Young-diagram inequalities for the SU(3) branched chain

For each n ∈ ℤ, the sites aₙ, bₙ and cₙ have three states (colours), P swaps two sites, and

H = Σₙ [P(aₙ, cₙ) + P(cₙ, aₙ₊₁) + P(aₙ, bₙ)].

Bound the ground-state energy per cell, e, in exact rationals.

Bounds and percentage ranges are rounded outwards (lower ends down, upper ends up), but values after ≈ are rounded to the nearest. The gap and percentages come from the printed bounds.

Averaged over n, let x = ⟨P(aₙ, cₙ) + P(cₙ, aₙ₊₁)⟩/2 and y = ⟨P(aₙ, bₙ)⟩, so that e = 2x + y. A block here is two groups of sites, with one coupling inside each and one between them. The sum P(A) of all swaps in a group equals Σ(column − row) over the boxes of its Young diagram, which has at most three rows and is written by row lengths. The swaps across are P(A; B) = P(A ∪ B) − P(A) − P(B), and α⊗β → γ gives the diagrams of A, B and A ∪ B. A block's lowest level, averaged over its images under the lattice's symmetries, is a linear inequality on the means, and a linear program combines these.

Single bonds give x ≥ −1 and y ≥ −1, so e ≥ −2 − 1 = −3. Such blocks of three gain nothing in x and y alone.

Blocks of four sites:
- P(c₁, b₂, c₂; a₂) is least for [21]⊗[1] → [211], at −2 − 0 = −2, so 2x + y ≥ −2 (the last optimum had −3).
Then e = (2x + y) ≥ −2. An optimal point is x = −1, y = 0. Such blocks of five or six gain nothing in x and y alone.

All two-group blocks of up to six among seven consecutive sites (ordered a₁, b₁, c₁, a₂, …), with 13 unknowns, stay at −2.

From above, take products of antisymmetrized blocks. A swap is −1 inside one, and between blocks its mean is the chance of equal colours. Periods of 1, 2, 3 and 4 cells were searched.
- Single sites, repeated every cell: give colour 1 to a₁ and colour 2 to b₁, c₁. Then x = 0 and y = 0, so e ≤ 0.
- Pairs, repeated every cell: antisymmetrize a₁b₁ in colours {1, 2}; give colour 3 to c₁. Then x = 0 and y = −1, so e ≤ −1.
- Up to three sites, repeated every cell: antisymmetrize a₁b₁c₁ in a singlet. Then x = (1/3 − 1)/2 = −1/3 and y = −1, so e ≤ −5/3 ≈ −1.6667.

Numerically, weighted clusters of 9 sites certify e ≥ −1.948 (0.5 s for the best cluster tried), and a matrix-product state of bond dimension 32 certifies e ≤ −1.904 (0.7 s). The gap between the rational bounds −2 and −5/3 is 0.333, about 11% of the best upper bound's depth below the infinite-temperature energy of 1. By the numerical bounds, the rational lower bound's own error is 15 to 29% of that gap.

The matrix-product state has x = −0.499 and y = −0.905 (uncertified).

With coupling J on the y bonds, e = 2x + Jy. The inequalities above give:

J | optimal x, y | e ≥
0 to 1 | −1, 0 | −2
1 to 4 | −1/2, −1 | −1 − J